A pentagon in the magnetic field B = 2.5

The vertices are (0, 0), (2, 0), (7, 1), (6, 2) and (0, 2). Bound the lowest eigenvalue λ₁ of the continuum (−i∇ − A)², with curl A = B and hard walls.

Bounds, including that on |A|, are rounded outwards (lower ones down, upper ones up). Percentages come from the printed bounds.

The flux is 2.5×11/2π = 4.38 quanta. Take A = B(−0.9y + 0.9, 0.1x − 0.3).

corner | A/B | squared
(0, 0) | (0.9, −0.3) | 0.9
(2, 0) | (0.9, −0.1) | 0.82
(7, 1) | (0, 0.4) | 0.16
(6, 2) | (−0.9, 0.3) | 0.9
(0, 2) | (−0.9, −0.3) | 0.9

So |A| ≤ 0.949B, and by the triangle inequality no √λₙ moves faster than 0.949 per unit of B. If the bound so carried for level n exceeds Ritz value n − 1, Lehmann–Goerisch restores tight lower bounds below n. Each step thus spends at least one level. At B = 0, where Lehmann–Goerisch starts the chain from Liu's bound on a higher level, 3.1633 ≤ λ₁ ≤ 3.1634. Each row carries one bound to the next field, checks it against the Ritz value below it, and encloses λ₁ there.

at the old B | new B | carried bound | Ritz | λ₁
λ₂₃ ≥ 33.50 | 0.08 | (√33.50 − 0.07592)² ≥ 32.62 | λ₂₂ ≤ 32.04 | 3.163 to 3.164
λ₂₂ ≥ 31.79 | 0.1 | (√31.79 − 0.01898)² ≥ 31.57 | λ₂₁ ≤ 31.21 | 3.164 to 3.165
λ₂₀ ≥ 30.39 | 0.3 | (√30.39 − 0.1898)² ≥ 28.33 | λ₁₉ ≤ 27.96 | 3.172 to 3.173
λ₁₉ ≥ 27.72 | 0.34 | (√27.72 − 0.03796)² ≥ 27.32 | λ₁₈ ≤ 26.95 | 3.174 to 3.175
λ₁₇ ≥ 26.68 | 0.52 | (√26.68 − 0.17082)² ≥ 24.94 | λ₁₆ ≤ 24.67 | 3.190 to 3.191
λ₁₆ ≥ 24.55 | 0.58 | (√24.55 − 0.05694)² ≥ 23.98 | λ₁₅ ≤ 23.58 | 3.196 to 3.197
λ₁₅ ≥ 23.43 | 0.64 | (√23.43 − 0.05694)² ≥ 22.88 | λ₁₄ ≤ 22.66 | 3.204 to 3.205
λ₁₄ ≥ 22.54 | 0.72 | (√22.54 − 0.07592)² ≥ 21.82 | λ₁₃ ≤ 21.64 | 3.215 to 3.216
λ₁₃ ≥ 21.55 | 0.96 | (√21.55 − 0.22776)² ≥ 19.48 | λ₁₂ ≤ 19.24 | 3.255 to 3.256
λ₁₂ ≥ 19.20 | 1.06 | (√19.20 − 0.0949)² ≥ 18.37 | λ₁₁ ≤ 18.26 | 3.275 to 3.276
λ₁₁ ≥ 18.16 | 1.24 | (√18.16 − 0.17082)² ≥ 16.73 | λ₁₀ ≤ 16.53 | 3.316 to 3.317
λ₁₀ ≥ 16.50 | 1.44 | (√16.50 − 0.1898)² ≥ 14.99 | λ₉ ≤ 14.81 | 3.368 to 3.369
λ₉ ≥ 14.77 | 1.52 | (√14.77 − 0.07592)² ≥ 14.19 | λ₈ ≤ 14.04 | 3.392 to 3.393
λ₈ ≥ 14.01 | 1.8 | (√14.01 − 0.26572)² ≥ 12.09 | λ₇ ≤ 11.97 | 3.482 to 3.483
λ₇ ≥ 11.94 | 1.84 | (√11.94 − 0.03796)² ≥ 11.67 | λ₆ ≤ 11.64 | 3.496 to 3.497
λ₆ ≥ 11.55 | 2.18 | (√11.55 − 0.32266)² ≥ 9.460 | λ₅ ≤ 9.334 | 3.628 to 3.629
λ₅ ≥ 9.318 | 2.5 | (√9.318 − 0.30368)² ≥ 7.556 | λ₄ ≤ 7.490 | 3.77037 to 3.77041

After 17 steps with 696 quintic functions (4.5 s), 3.77037 ≤ λ₁ ≤ 3.77041, a width of 0.0066% of the magnetic shift, which is about 3.77041 − 3.1633 = 0.60711. Also 4.845 ≤ λ₂ ≤ 4.846 and 6.057 ≤ λ₃ ≤ 6.058. The Landau bound λ₁ ≥ B reaches 66% of λ₁, and the diamagnetic bound, which is the field-free 3.1633, reaches 84%. Uncertified, the field-free state has the position covariance C ≈ [0.678, 0.036; 0.036, 0.124], so its shift B² det C/tr C ≈ 0.645 in the best linear gauge is 1.06 times the true one.